Bounding an observable with 2-RDM conditions: the out-of-plane π and unpaired electrons of the radical cation of oxamide with its O6–C4–N5–H9 dihedral at 150°

C₂H₄N₂O₂⁺, the radical cation of oxamide (SMILES NC(=O)C(N)=O, with its heavy atoms numbered from the left), turned about its C4–N5 bond so that the dihedral O6–C4–N5–H9 is 150° (from 0°). Bond lengths in Å: N1–C2, C4–N5 1.29; C2–O3, C4–O6 1.18. We keep 7 electrons in 6 delocalized ROHF/6-31G orbitals of the doublet, named by their main parts, and freeze the other 38. Filled in the mean field: 1 = π(C2–O3) + π(N1–C2), 2 = π(C4–O6), 3 = π(C2–O3) − π(N1–C2). Half filled: 4 = p(O3). Empty: 5 = π*(N1–C2–O3) + π*(N5–C4–O6), 6 = π*(N1–C2–O3) − π*(N5–C4–O6).

H = Σ h_pq E_pq + ½ Σ (pq|rs)(E_pq E_rs − δ_qr E_ps), where E_pq = a_p†a_q + b_p†b_q, and a and b annihilate up and down electrons. Our bounds are for this finite model, defined by these rounded integrals, with h_pq = h_qp, (pq|rs) = (qp|rs) = (rs|pq) and all others zero. Repulsion integrals under 15 were replaced by their mean field. All energies are in millihartree.
h11 = −2936, h22 = −2394, h33 = −2535, h44 = −2865, h55 = −2243, h66 = −2028, h12 = 66, h13 = −145, h14 = −1, h15 = −68, h16 = 15, h23 = 58, h24 = −29, h25 = 13, h26 = 70, h34 = −1, h35 = −110, h36 = −61, h45 = 1, h56 = −227
(11|11) = 527, (11|22) = 205, (11|33) = 372, (11|44) = 489, (11|55) = 368, (11|66) = 303, (22|22) = 578, (22|33) = 209, (22|44) = 243, (22|55) = 311, (22|66) = 391, (33|33) = 483, (33|44) = 322, (33|55) = 338, (33|66) = 275, (44|44) = 573, (44|55) = 340, (44|66) = 303, (55|55) = 383, (55|66) = 368, (66|66) = 411
(12|12) = 19, (13|13) = 118, (14|14) = 19, (15|15) = 66, (16|16) = 37, (23|23) = 19, (25|25) = 52, (26|26) = 82, (35|35) = 68, (36|36) = 34, (56|56) = 138
(11|12) = −58, (11|13) = 97, (11|15) = 31, (11|23) = −45, (11|24) = 16, (11|25) = −34, (11|35) = 62, (11|36) = 51, (11|56) = 120, (22|12) = 45, (22|23) = 66, (22|24) = −21, (22|25) = 73, (22|26) = −70, (22|35) = 19, (22|36) = −15, (22|56) = −125, (33|13) = −58, (33|15) = 30, (33|23) = −35, (33|35) = −65, (33|36) = −36, (33|56) = 100, (44|12) = −53, (44|13) = 122, (44|15) = 51, (44|16) = 33, (44|23) = −33, (44|24) = 18, (44|25) = −33, (44|35) = 73, (44|36) = 55, (44|56) = 68, (55|15) = −33, (55|16) = −26, (55|56) = 44, (66|15) = −36, (66|16) = −20, (66|23) = 20, (66|26) = 26, (66|35) = 15, (66|56) = −40
(12|13) = −34, (12|15) = −16, (12|23) = 16, (12|35) = −17, (12|36) = −15, (12|56) = −30, (13|15) = 42, (13|16) = 31, (13|25) = −18, (13|35) = 73, (13|36) = 48, (15|16) = 46, (15|26) = −16, (16|56) = −19, (23|25) = 18, (23|56) = −38, (25|26) = −60, (25|36) = −20, (35|36) = 44

We want two-sided bounds on A = n5, the number of electrons in orbital 5, in the lowest doublet. Which conditions matter for it? The variational 2-RDM (two-electron reduced density matrix) lower bound, or bootstrap, is a semidefinite program. Its unknowns are the one- and two-body moments (expectation values), and it minimizes ⟨H⟩ under conditions that the true state meets. The moments that it finds, the minimizer, need not be those of any state. They can be taken real, and averaged over spin rotations. For an open shell, averaging over rotations makes the program smaller but the bound weaker. We start with the sum rules ⟨N⟩ = 7, ⟨E_pq N⟩ = 7⟨E_pq⟩ and ⟨S²⟩ = ¾, and with ⟨O†O⟩ ≥ 0 for every O that removes two electrons (the P condition), adds two (Q) or moves one (G). To bound A, we minimize ⟨A⟩ or ⟨−A⟩ instead, with the ceiling ⟨H⟩ ≤ −12122.44, which is just above the energy of the trial state. At each step we try further conditions, going on to larger ones, up to a limit, if none gains much. We shortlist them by their results, and from that list keep the cheapest that narrows the range at least three quarters as much as the best. Tables also give the gain in the energy bound.

For orbital 1, say, α1 = a1†a1, β1 = b1†b1, α1′ = 1 − α1, n1 = E11, m1 = 2 − n1, q1 = n1 − 1, S1 is its spin, and z1, s1 and d1 project on zero, single and double occupation. A configuration lists the number of electrons in each orbital. We compare with a trial state, here the lowest doublet eigenvector, at −12122.448. Its main configurations, with their weights rounded down, are 222100 96.2%, 202111 0.74%, 202102 0.56%, 220120 0.54%, 220111 0.35%, 202120 0.28%. Numbers are computed in floating point unless they are called proved. Proved bounds are rounded outwards. Unproved energies and gains can be off by 1 in their last digit, as we round them so that they add up. Working uses the printed numbers, an expectation value given without working uses the unrounded moments, and a 0 may be a small number rounded.

The trial state has ⟨A⟩ = 0.0397. Adding λA to H, made Hermitian, would change its energy by λ⟨A⟩ − ½χλ² to second order, with χ = 0.128 per hartree. So actual states with a small extra energy g can shift ⟨A⟩ by about √(2χg). P, Q and G bound the energy by −12130.348, which is g = 7.908 below the ceiling, and that suggests a range of ±0.0450. Diagonalizing H + λA for all λ shows that actual doublet states within that g shift it by −0.0314 and +0.0601 at most.

Step 1. The range is 0.0147 to 0.1249, a width of 0.1102. We always look at the end that is further from the trial state's value. Here that is the upper end, the minimizer of ⟨−A⟩. We show a few of the moments, rounded, in units of 10⁻⁴. We mostly pick ones that differ a lot from the trial state's, or that A or a test below depends on.
moment | meaning | trial state | minimizer
d5 | orbital 5 doubly occupied | 111 | 410
n5 | electrons in orbital 5 | 397 | 1249
q4 | excess electrons in p(O3) | 8 | 1062
s4 | p(O3) singly occupied | 9992 | 8871
S4·S5 | spin correlation of p(O3) and orbital 5 | 0 | 140
E51 | an electron from orbital 1 to orbital 5 | −359 | −981
E53² | a pair from orbital 3 to orbital 5 | −1463 | −2728
Against the trial state, the minimizer changes the terms of H that move no electrons by +81.82. Among the others, it saves most on moving a pair from orbital 3 to orbital 5 (−8.60), then an electron from orbital 1 to orbital 3 (−7.94), then an electron from orbital 1 to orbital 5 (−7.72).

In the first two steps we search separately for broken equations ⟨[H, E_pq]⟩ = 0, and may reserve a numbered test for one of them, even if other kinds of test promise more. To find the other numbered tests, we scan thousands of simple inequalities at the minimizer, and pick a few that it breaks, favouring short ones with a large estimated gain.

(1) An eigenstate's energy doesn't change to first order when orbital 1 is rotated into orbital 5, so ⟨[H, E51]⟩ = 0. We write out the commutator's largest terms, with the moments as plain numbers, and add the others last.
⟨[H, E51]⟩ = ⟨678 E51 − 73 E53² + 102 q4 − 64 E51² − 48 E53E63 − 34 n5 − 104 E51E53 + …⟩ = 678(−0.0981) − 73(−0.2728) + 102(0.1062) − 64(−0.164) − 48(−0.1167) − 34(0.1249) − 104(−0.0379) + 2.81 ≈ −17.16, which is impossible.

(2) An odd number of electrons in orbital 1 and p(O3) leaves a net spin. With Y = m1 − q4 and T = S1 − S4 + 2 S5 + 2 S6, Y + 2Tz is odd, so its square is at least 1, and averaging over rotations gives 3Y² + 4T² ≥ 3.
⟨Y²⟩ = ⟨1 + m1 + 2 z1 − s4 − 2 m1q4⟩ = 10000 + 715 + 2(244) − 8871 − 2(621) = 1090
⟨T²⟩ = ⟨¾ s1 + ¾ s4 + 3 s5 + 3 s6 − 2 S1·S4 + 4 S1·S5 + 4 S1·S6 − 4 S4·S5 − 4 S4·S6 + 8 S5·S6⟩ = ¾(227) + ¾(8871) + 3(429) + 3(216) − 2(17) + 4(−86) + 4(−37) − 4(140) − 4(39) + 8(−151) = 6308.5
⟨3Y² + 4T² − 3⟩ = 3(1090) + 4(6308.5) − 30000 = −1496, which is impossible. The trial state gives 1476.

(3) While p(O3) holds one electron, the other orbitals have spin 0 or 1, to make ½ in all. Then S4·S = ½(S² + S4² − (S − S4)²) is ¾ or −¼. So S4·S ≤ ¾ s4.
⟨S4·S⟩ = ⟨¾ s4 + S1·S4 + S2·S4 + S3·S4 + S4·S5 + S4·S6⟩ = ¾(8871) + 17 + (−54) + 44 + 140 + 39 ≈ 6839
⟨¾ s4 − S4·S⟩ = ¾(8871) − 6839 ≈ −186, which is impossible. The trial state gives 0.

Erdahl's T1 condition is ⟨O†O + OO†⟩ ≥ 0 for any sum O of products of three annihilators. The three-body terms cancel. T2 is like T1, but for products of a creator followed by two annihilators. Braces limit O to some orbitals. Three sets in braces give the orbitals for each of O's three factors. Doublet or quartet limits O to that spin. We can ask that a few orbitals have a positive reduced density matrix, with only the electron numbers and spins that the other orbitals can complete. Its higher moments are new unknowns, shared with any other condition on those orbitals. The Brillouin conditions are ⟨[H, E_pq]⟩ = 0, which holds in any eigenstate.
A condition's cost is its number of Lagrange multipliers: one for an equation or inequality, and r(r + 1)/2 for each spin block with r rows, which makes 2034 for P, Q and G.
To search for good orbitals for a type of condition, we estimate the gains of many choices for the end that we look at, solve with up to three of the most promising, and list the best for that end. Other candidates may just take the orbitals of a numbered test. In all we solve with 15 conditions, and list 8.
condition | cost | energy gain | least ⟨A⟩ | greatest ⟨A⟩ | width
(1) alone | 1 | 0.000 | 0.0149 | 0.1239 | 0.1090
(2) alone | 1 | 0.104 | 0.0147 | 0.1243 | 0.1096
(3) for every choice of orbitals | 6 | 0.624 | 0.0151 | 0.1218 | 0.1067
Brillouin conditions | 15 | 0.000 | 0.0150 | 0.1236 | 0.1086
density matrix of {1,3,5} | 104 | 0.793 | 0.0152 | 0.1189 | 0.1037
doublet T1 on {1,3,5,6} | 210 | 3.368 | 0.0177 | 0.0995 | 0.0818
T1 on {1,3,5,6} | 220 | 3.380 | 0.0177 | 0.0995 | 0.0818
T2 on {1,3}†{1,3,5}{1,5,6} | 484 | 0.632 | 0.0151 | 0.1210 | 0.1059
The Brillouin conditions close 0% of the energy gap, and 1% of the range. We keep doublet T1 on {1,3,5,6}.

Step 2. We look at the upper end, the minimizer of ⟨−A⟩.
moment | meaning | trial state | minimizer
n5 | electrons in orbital 5 | 397 | 995
q4 | excess electrons in p(O3) | 8 | 605
s4 | p(O3) singly occupied | 9992 | 9252
S4·S5 | spin correlation of p(O3) and orbital 5 | 0 | 130
E53² | a pair from orbital 3 to orbital 5 | −1463 | −2436

(4) The spin of p(O3) can couple to orbital 5 only while that holds one electron, and S4·S5 is −¾ in a singlet and ¼ in a triplet. So S4·S5 ≤ ¼ s5.
⟨¼ s5 − S4·S5⟩ = ¼(276) − 130 = −61, which is impossible. The trial state gives 44.

(5) Let T = S2 + S4, the spin of π(C4–O6) and p(O3), and R = S − T. They must couple to spin ½, so T·S = ½(S² + T² − R²) is 0 if T² = 0, and otherwise has these ranges: T² = ¾, −¼ to ¾; T² = 2, −½ to 1. So T² − T·S ≥ 0.
⟨T·R⟩ = ⟨S1·S2 + S2·S3 + S2·S5 + S2·S6 + S1·S4 + S3·S4 + S4·S5 + S4·S6⟩ = 14 + (−17) + (−39) + (−9) + 24 + 62 + 130 + 63 = 228
With T·S = T² + T·R, ⟨T² − T·S⟩ = ⟨−T·R⟩ = −228, which is impossible. The trial state gives 34.

T2′ extends T2 by letting each of its two squares add its own single annihilators, on any of the same orbitals, to O.
We solve with 20 conditions, and list 10.
condition | cost | energy gain | least ⟨A⟩ | greatest ⟨A⟩ | width
density matrix of {4,5} | 15 | 0.024 | 0.0177 | 0.0992 | 0.0815
Brillouin conditions | 15 | 0.200 | 0.0180 | 0.0970 | 0.0790
(5) for every choice of orbitals | 15 | 0.326 | 0.0181 | 0.0966 | 0.0785
quartet T1 | 210 | 0.629 | 0.0185 | 0.0940 | 0.0755
quartet T2 on {2,3,5,6} | 300 | 0.612 | 0.0193 | 0.0954 | 0.0761
T2′ on {4,5,6} | 606 | 0.123 | 0.0178 | 0.0984 | 0.0806
T2 on {1,2,3,4,5}†{2,6}{5,6} | 750 | 0.386 | 0.0185 | 0.0973 | 0.0788
T1 on {2,6}{2,3,5}{1,2,4,5,6} | 846 | 1.390 | 0.0204 | 0.0874 | 0.0670
T1 on {1,2,3,5,6} | 875 | 1.746 | 0.0213 | 0.0839 | 0.0626
T2 on {1,2,3,5,6}†{5,6}{2,3,5} | 1865 | 1.235 | 0.0205 | 0.0902 | 0.0697
We keep T1 on {2,6}{2,3,5}{1,2,4,5,6}.

Step 3. We look at the upper end, the minimizer of ⟨−A⟩.
moment | meaning | trial state | minimizer
m3 | holes in orbital 3 | 226 | 787
n5 | electrons in orbital 5 | 397 | 874
s4 | p(O3) singly occupied | 9992 | 9404
S3·S4 | spin correlation of orbital 3 and p(O3) | 0 | 67
E53² | a pair from orbital 3 to orbital 5 | −1463 | −2233

(6) Let T = S1 + S4, the spin of orbital 1 and p(O3), and R = S − T. They must couple to spin ½, so T·S = ½(S² + T² − R²) is 0 if T² = 0, and otherwise has these ranges: T² = ¾, −¼ to ¾; T² = 2, −½ to 1. So T² − T·S ≥ 0.
⟨T·R⟩ = ⟨S1·S2 + S1·S3 + S1·S5 + S1·S6 + S2·S4 + S3·S4 + S4·S5 + S4·S6⟩ = 14 + 5 + (−39) + (−21) + (−35) + 67 + 58 + 5 = 54
With T·S = T² + T·R, ⟨T² − T·S⟩ = ⟨−T·R⟩ = −54, which is impossible. The trial state gives 13.1.

We solve with 19 conditions, and list 10. From a long list like this one we also drop some at random, but never the best of all for that end.
condition | cost | energy gain | least ⟨A⟩ | greatest ⟨A⟩ | width
(6) alone | 1 | 0.111 | 0.0208 | 0.0868 | 0.0660
Brillouin conditions | 15 | 0.170 | 0.0208 | 0.0850 | 0.0642
(6) for every choice of orbitals | 15 | 0.148 | 0.0209 | 0.0860 | 0.0651
quartet T2 on {1,3,5,6} | 300 | 0.181 | 0.0211 | 0.0855 | 0.0644
quartet T2 on {1,3,5,6}†{1,2,3,5}{2,3,5,6} | 820 | 0.694 | 0.0227 | 0.0809 | 0.0582
T1 on {1,2,3,5,6} | 875 | 0.618 | 0.0218 | 0.0810 | 0.0592
density matrices of {1,2,3,5} and {1,3,5,6} | 1692 | 1.578 | 0.0251 | 0.0689 | 0.0438
T2 on {1,2,3,5,6}†{5,6}{1,2,3} | 2295 | 0.634 | 0.0227 | 0.0820 | 0.0593
all of T1 | 2695 | 1.047 | 0.0229 | 0.0754 | 0.0525
quartet T2 on {1,2,3,5,6}†{1,3,4,5,6}{2,3,4,5,6} | 2850 | 1.116 | 0.0238 | 0.0759 | 0.0521
We keep the density matrices of {1,2,3,5} and {1,3,5,6}.

Step 4. We look at the upper end, the minimizer of ⟨−A⟩.
moment | meaning | trial state | minimizer
n5 | electrons in orbital 5 | 397 | 689
s4 | p(O3) singly occupied | 9992 | 9814
m2n5 | holes in π(C4–O6) times electrons in orbital 5 | 312 | 530
S1·S4 | spin correlation of orbital 1 and p(O3) | 0 | 29
E53² | a pair from orbital 3 to orbital 5 | −1463 | −1965

(7) The spin of p(O3) can couple to orbital 1 only while that holds one electron. So S1·S4 ≤ ¼ s1.
⟨¼ s1 − S1·S4⟩ = ¼(68) − 29 = −12, which is impossible. The trial state gives 4.4.

(8) This tests the amplitude for moving an electron from orbital 5 to orbital 6 with the T1 operators u = a2a5a6, v = a1a3a5 and w = a1a3a6, writing (u,v) for ⟨u†v + vu†⟩.
(u,u) = ⟨α2α5α6 + α2′α5′α6′⟩ = ⟨½ m2 − ¼ m2n5 − ¼ m2n6 + ¼ n5n6 + ⅓ S2·S5 + ⅓ S2·S6 + ⅓ S5·S6⟩ = ½(540) − ¼(530) − ¼(557) + ¼(255) + ⅓(−38) + ⅓(−11) + ⅓(−132) ≈ 1.7
(v,v) = ⟨α1α3α5 + α1′α3′α5′⟩ = ⟨½ n5 + ¼ m1m3 − ¼ m1n5 − ¼ m3n5 + ⅓ S1·S3 + ⅓ S1·S5 + ⅓ S3·S5⟩ = ½(689) + ¼(30) − ¼(291) − ¼(596) + ⅓(−2) + ⅓(−26) + ⅓(−6) ≈ 119
(w,w) = ⟨α1α3α6 + α1′α3′α6′⟩ = ⟨½ n6 + ¼ m1m3 − ¼ m1n6 − ¼ m3n6 + ⅓ S1·S3 + ⅓ S1·S6 + ⅓ S3·S6⟩ = ½(411) + ¼(30) − ¼(154) − ¼(216) + ⅓(−2) + ⅓(−8) + ⅓(−26) = 108.5
(u,v) = ⟨−a2†a6†a3a1⟩ = ⟨−⅙ E21E63 + ⅙ E61E23⟩ = −⅙(32) + ⅙(−50) ≈ −13.7
(u,w) = ⟨a2†a5†a3a1⟩ = ⟨⅙ E21E53 − ⅙ E51E23⟩ = ⅙(10) − ⅙(−9) ≈ 3.2
(v,w) = ⟨a6†a5 − a6†a5α1′ − a6†a5α3′⟩ = ⟨½ E65 − ⅙ E65m1 − ⅙ E65m3 − ⅙ E61E15 − ⅙ E63E35⟩ = ½(−36) − ⅙(148) − ⅙(216) − ⅙(89) − ⅙(95) ≈ −109
For O = 2u + v + w, (O,O) = 4(1.7) + 119 + 108.5 + 4(−13.7) + 4(3.2) + 2(−109) = −25.7, which is impossible. The trial state gives 13.6.

We solve with 23 conditions, and list 10.
condition | cost | energy gain | least ⟨A⟩ | greatest ⟨A⟩ | width
(7) alone | 1 | 0.019 | 0.0251 | 0.0687 | 0.0436
(8) alone | 1 | 0.002 | 0.0251 | 0.0689 | 0.0438
density matrix of {1,4} | 15 | 0.026 | 0.0252 | 0.0687 | 0.0435
Brillouin conditions | 15 | 0.075 | 0.0255 | 0.0675 | 0.0420
quartet T2 on {1,2,3,5,6}†{2,5,6}{3,5,6} | 465 | 0.154 | 0.0257 | 0.0674 | 0.0417
quartet T2 on {1,2,3,5,6} | 1275 | 0.307 | 0.0263 | 0.0656 | 0.0393
all of T1 | 2695 | 0.458 | 0.0270 | 0.0633 | 0.0363
quartet T2 on {1,2,3,5,6}†{1,3,4,5,6}{2,3,4,5,6} | 2850 | 0.434 | 0.0268 | 0.0639 | 0.0371
T2′ on {1,2,3,5,6}†{1,2,5,6}{1,2,3,5,6} | 9790 | 1.140 | 0.0309 | 0.0527 | 0.0218
T2′ on {1,2,3,5,6} | 10455 | 1.189 | 0.0313 | 0.0517 | 0.0204
We keep T2′ on {1,2,3,5,6}†{1,2,5,6}{1,2,3,5,6}.

For comparison, we add whole conditions to P, Q and G in place of ours.
condition | cost | energy gap | width | width with the Brillouin conditions too
all of T1 | 2695 | 2.095 | 0.0525 | 0.0518
all of T2′ | 30201 | 0.042 | 0.0072 | 0.0071

For the member of the multiplet with Sz = S, which S₊ annihilates, instead of the average over rotations, P, Q and G alone would cost 5772 and leave an energy gap of 4.792.

For the conditions that we kept, the Lagrange multipliers write A and −A as constants plus terms with nonnegative expectation values (sum-of-squares certificates, too long to print). Rounding them and the trial state, checking in exact arithmetic and rounding the result outwards proves 0.0309 ≤ ⟨A⟩ ≤ 0.0527.